N-representability conditions beyond T1 and T2: 6 electrons in 6 orbitals of the triplet [CH]OCC=O with its C1–O2 bond stretched to 2.65 Å

The triplet C₃H₄O₂ (SMILES [CH]OCC=O, with its heavy atoms numbered from the left), with its C1–O2 bond stretched from 1.30 to 2.65 Å. Bond lengths in Å: C1–H6 1.08. We keep 6 electrons in 6 delocalized ROHF/6-31G orbitals of the triplet, named by their main parts, and freeze the other 32. Filled in the mean field: 1 = sp(C1) + σ(C1–H6), 2 = sp(C1) − σ(C1–H6). Half filled: 3 = p(O2), 4 = p(C1). Empty: 5 = p′(C1), 6 = σ*(C1–H6).

H = Σ h_pq E_pq + ½ Σ (pq|rs)(E_pq E_rs − δ_qr E_ps), where E_pq = a_p†a_q + b_p†b_q, and a and b annihilate up and down electrons. Our bounds are for this finite model, defined by these rounded integrals, with h_pq = h_qp, (pq|rs) = (qp|rs) = (rs|pq) and all others zero. Repulsion integrals under 6 were replaced by their mean field. All energies are in millihartree.
h11 = −3016, h22 = −2570, h33 = −1602, h44 = −2514, h55 = −2570, h66 = −1992, h12 = −18, h13 = 23, h14 = 2, h15 = 21, h16 = −284, h23 = 63, h24 = 2, h25 = 18, h26 = 148, h34 = −62, h35 = 57, h36 = 12, h45 = −1
(11|11) = 625, (11|22) = 486, (11|33) = 183, (11|44) = 519, (11|55) = 535, (11|66) = 597, (22|22) = 558, (22|33) = 213, (22|44) = 499, (22|55) = 513, (22|66) = 482, (33|33) = 777, (33|44) = 201, (33|55) = 213, (33|66) = 176, (44|44) = 573, (44|55) = 530, (44|66) = 475, (55|55) = 610, (55|66) = 489, (66|66) = 630
(12|12) = 88, (14|14) = 83, (15|15) = 86, (16|16) = 112, (23|23) = 6, (24|24) = 48, (25|25) = 49, (26|26) = 89, (45|45) = 30, (46|46) = 26, (56|56) = 28
(11|12) = −65, (11|16) = 63, (11|23) = −25, (11|26) = 14, (11|34) = 18, (11|35) = −11, (11|36) = −6, (22|12) = 44, (22|13) = −10, (22|16) = 32, (22|23) = −30, (22|26) = −68, (22|34) = 16, (22|35) = −12, (33|12) = 21, (33|13) = 8, (33|15) = −21, (33|16) = 10, (33|23) = 40, (33|25) = −18, (33|26) = −23, (33|34) = −35, (33|35) = 31, (33|36) = 14, (44|12) = 38, (44|13) = −11, (44|16) = 96, (44|23) = −26, (44|26) = −54, (44|34) = 21, (44|35) = −11, (55|12) = 40, (55|13) = −11, (55|15) = −7, (55|16) = 103, (55|23) = −26, (55|26) = −57, (55|34) = 18, (55|35) = −13, (66|12) = −81, (66|16) = 12, (66|23) = −25, (66|26) = 42, (66|34) = 17, (66|35) = −10, (66|36) = −8
(12|13) = −6, (12|16) = 32, (12|26) = −68, (12|36) = 6, (13|26) = 6, (14|24) = 40, (14|34) = −6, (14|46) = 35, (15|25) = 41, (15|35) = −6, (15|56) = 37, (16|26) = −60, (25|56) = 6, (26|36) = −7

We want a narrow window on the energy E of the lowest triplet. What should we reach for if even the three-index conditions T1 and T2 aren't enough? The variational 2-RDM (two-electron reduced density matrix) lower bound, or bootstrap, is a semidefinite program. Its unknowns are the one- and two-body moments (expectation values), and it minimizes ⟨H⟩ under conditions that the true state meets. The moments that it finds, the minimizer, need not be those of any state. They can be taken real, and averaged over spin rotations. For an open shell, averaging over rotations makes the program smaller but the bound weaker. We start with the sum rules ⟨N⟩ = 6, ⟨E_pq N⟩ = 6⟨E_pq⟩ and ⟨S²⟩ = 2, and with ⟨O†O⟩ ≥ 0 for every O that removes two electrons (the P condition), adds two (Q) or moves one (G). Once we have added the three-index conditions, we set a target for the gap. At each step we try several further conditions, and keep the cheapest that meets the target, or else the cheapest that gains at least two thirds as much as the best.

For orbital 1, say, α1 = a1†a1, β1 = b1†b1, n1 = E11, m1 = 2 − n1, q1 = n1 − 1, S1 is its spin, and s1 and d1 project on single and double occupation. A configuration lists the number of electrons in each orbital. The upper bound comes from a trial state, here the lowest triplet eigenvector, at −9483.770. Its main configurations, with their weights rounded down, are 211110 74.5%, 221010 8.5%, 221100 8.0%, 121110 2.3%, 220110 1.9%, 212100 1.3%. Numbers are computed in floating point unless they are called proved. Proved bounds are rounded outwards. Unproved energies and gains can be off by 1 in their last digit, as we round them so that they add up. Working uses the printed numbers, an expectation value given without working uses the unrounded moments, and a 0 may be a small number rounded.

P, Q and G give −9511.349, which leaves a gap of 27.579. We show a few of the moments, rounded, in units of 10⁻³. We mostly pick ones that differ a lot from the trial state's, or that a test below depends on.
moment | meaning | trial state | minimizer
d6 | σ*(C1–H6) doubly occupied | 7 | 20
s5 | p′(C1) singly occupied | 900 | 595
S2·S3 | spin correlation of orbital 2 and p(O2) | −306 | −47
S2·S6 | spin correlation of orbital 2 and σ*(C1–H6) | 1 | −4
S5·S6 | spin correlation of p′(C1) and σ*(C1–H6) | −1 | −6
E61 | an electron from orbital 1 to σ*(C1–H6) | −27 | −9
E51² | a pair from orbital 1 to p′(C1) | −14 | −133
Against the trial state, the minimizer changes the terms of H that move no electrons by +16.48. Among the others, it saves most on moving an electron from orbital 1 to σ*(C1–H6) (−14.12), then a pair from orbital 1 to p′(C1) (−10.28), then a pair from orbital 2 to σ*(C1–H6) (−10.27).

Erdahl's T1 condition is ⟨O†O + OO†⟩ ≥ 0 for any sum O of products of three annihilators. The three-body terms cancel. T2 is like T1, but for products of a creator followed by two annihilators. The negative eigenvalues of the whole T1 matrix, over spin orbitals, add up to −879 in those units, with most weight on products of the orbitals 344 (14%), 235 (14%), 234 (8%) and 345 (7%). Those of T2 add up to −3229, led by 4†34 (5%), 3†44 (4%), 5†34 (4%) and 4†35 (4%).

To find the numbered tests, we scan thousands of simple inequalities at the minimizer, and pick a few that it breaks, favouring short ones with a large estimated gain. For contrast, we sometimes add one that it meets.

(1) The spin of σ*(C1–H6) can't pair fully with orbital 2 and p′(C1) at once. They have spin j ≤ 1, and its product with a spin ½ is at least −(j + 1)/2. So S6·(S2 + S5) ≥ −s6.
⟨s6 + S2·S6 + S5·S6⟩ = 1 + (−4) + (−6) = −9, which is impossible. The trial state gives 9.2.

(2) X = α5 + α6 − β6 takes integer values, so X(X − 1) ≥ 0.
⟨½X(X − 1)⟩ = ⟨β6 + α5α6 − α5β6 − α6β6⟩ = 20 + 12 − 16 − 20 = −4, which is impossible. The trial state gives 3.8.

T2′ extends T2 by letting each of its two squares add its own single annihilators, on any of the same orbitals, to O.
Adding all of T1, which costs 2695, leaves 11.866. Adding all of T2′ as well, which costs 30201, leaves 2.327.

Step 1. Together they give −9486.097, which leaves a gap of 2.327. We set a target of 0.1. The unit is now 10⁻⁴.
moment | meaning | trial state | minimizer
m2 | holes in orbital 2 | 7936 | 5823
s5 | p′(C1) singly occupied | 9001 | 7135
S2·S3 | spin correlation of orbital 2 and p(O2) | −3060 | −1455
E52² | a pair from orbital 2 to p′(C1) | −188 | −720
E62² | a pair from orbital 2 to σ*(C1–H6) | −357 | −653
Against the trial state, the minimizer changes the terms of H that move no electrons by −4.71. Among the others, it saves most on moving a pair from orbital 2 to σ*(C1–H6) (−2.64), then a pair from orbital 2 to p′(C1) (−2.61), then a pair from orbital 1 to p′(C1) (−2.35).

(3) While σ*(C1–H6) holds one electron, the other orbitals have spin ½ or 3/2, to make 1 in all. Then S6·S = ½(S² + S6² − (S − S6)²) is 1 or −½. So S6·S ≤ s6.
⟨S6·S⟩ = ⟨¾ s6 + S1·S6 + S2·S6 + S3·S6 + S4·S6 + S5·S6⟩ = ¾(87) + 9 + 13 + (−13) + 1 + 3 ≈ 78
⟨s6 − S6·S⟩ = 87 − 78 = 9, so it holds. The trial state gives 36.

We can ask that a few orbitals have a positive reduced density matrix, with only the electron numbers and spins that the other orbitals can complete. Its higher moments are new unknowns, shared with any other condition on those orbitals. Three-positivity is ⟨O†O⟩ ≥ 0 for every O with terms of degree one and three, with the three-body moments as new unknowns.
A condition's cost is its number of Lagrange multipliers: one for an equation or inequality, and r(r + 1)/2 for each spin block with r rows, which makes 2034 for P, Q and G. Its least eigenvalue is that of its matrix at the current minimizer, in the moments' units, with a row for each distinct product of operators. Its gain is the rise in the bound when we add it and solve again. A density matrix has a row for each allowed state. Higher moments are chosen to make the least eigenvalue as large as possible, even where kept conditions share them.
To search for good orbitals for a type and size of condition, we find its least eigenvalue on up to 20 sets, and try those where it is lowest. Other candidates may just take the orbitals of a numbered test.
condition | cost | least eigenvalue | gain
density matrix of {1,2,4} | 103 | −2.3 | 0.127
density matrix of {1,2,3,4} | 813 | −7.8 | 0.770
density matrix of {1,2,3,5} | 813 | −2.4 | 0.603
density matrix of {3,4,5,6} | 813 | −11 | 0.412
density matrices of all triples | 2060 | −2.3 | 0.558
three-positivity on {1,2,4,5} | 5732 | −8.6 | 0.176
three-positivity on {1,2,3,4,5} | 21330 | −16 | 0.623
three-positivity on {1,2,4,5,6} | 21330 | −11 | 0.667
We keep the density matrix of {1,2,3,4}, and the gap falls to 1.557.

Step 2.
moment | meaning | trial state | minimizer
m2 | holes in orbital 2 | 7936 | 7135
s5 | p′(C1) singly occupied | 9001 | 8382
S2·S3 | spin correlation of orbital 2 and p(O2) | −3060 | −2516
E52² | a pair from orbital 2 to p′(C1) | −188 | −376
E62² | a pair from orbital 2 to σ*(C1–H6) | −357 | −489

The Brillouin conditions are ⟨[H, E_pq]⟩ = 0, which holds in any eigenstate.
condition | cost | least eigenvalue | gain
Brillouin conditions | 15 | – | 0.019
density matrix of {1,4,6} | 103 | −0.59 | 0.009
density matrix of {1,2,3,5} | 813 | −1.2 | 0.421
density matrix of {2,3,4,5} | 813 | −2.0 | 0.345
density matrix of {3,4,5,6} | 813 | −2.3 | 0.183
three-positivity on {2,3,4,5} | 5732 | −5.3 | 0.137
three-positivity on {1,2,3,4,5} | 21330 | −11 | 0.438
three-positivity on {1,2,3,5,6} | 21330 | −6.9 | 0.422
three-positivity on {1,2,4,5,6} | 21330 | −5.4 | 0.418
We keep the density matrix of {1,2,3,5}, and the gap falls to 1.136.

Step 3.
moment | meaning | trial state | minimizer
m2 | holes in orbital 2 | 7936 | 7437
q5 | excess electrons in p′(C1) | −941 | −1407
s5 | p′(C1) singly occupied | 9001 | 8499
E61 | an electron from orbital 1 to σ*(C1–H6) | −273 | −215
E62² | a pair from orbital 2 to σ*(C1–H6) | −357 | −449

condition | cost | least eigenvalue | gain
density matrix of {1,5,6} | 103 | −0.42 | 0.009
density matrix of {1,2,4,6} | 813 | −0.32 | 0.354
density matrix of {2,3,4,5} | 813 | −1.0 | 0.174
density matrix of {3,4,5,6} | 813 | −0.57 | 0.089
three-positivity on {2,3,4,5} | 5732 | −2.7 | 0.046
three-positivity on {1,2,3,4,5} | 21330 | −6.6 | 0.154
three-positivity on {1,2,4,5,6} | 21330 | −3.7 | 0.387
We keep the density matrix of {1,2,4,6}, and the gap falls to 0.782.

We stop here, as the program now has too many unknowns.

These three additions cost 2439, and fall short of the target. Leaving out each addition in turn would lose 0.411, 0.413 and 0.354. With our additions but without T2′, the gap would be 3.360. For the member of the multiplet with Sz = S, which S₊ annihilates, instead of the average over rotations, P, Q, G, T1 and T2′ alone would leave 0.198.

For the conditions that we kept, the Lagrange multipliers write H as a constant plus terms with nonnegative expectation values (a sum-of-squares certificate, too long to print). Rounding them and the trial state, checking in exact arithmetic and rounding the result outwards proves −9484.552 ≤ E ≤ −9483.769.
Evaluating the certificate in the trial state shows where the remaining gap is, rounded so as to add up: 0.019 in P, 0.039 in Q, 0.033 in G, 0.088 in all of T1, 0.354 in all of T2′, 0.058 in the density matrix of {1,2,3,4}, 0.142 in the density matrix of {1,2,3,5} and 0.049 in the density matrix of {1,2,4,6}.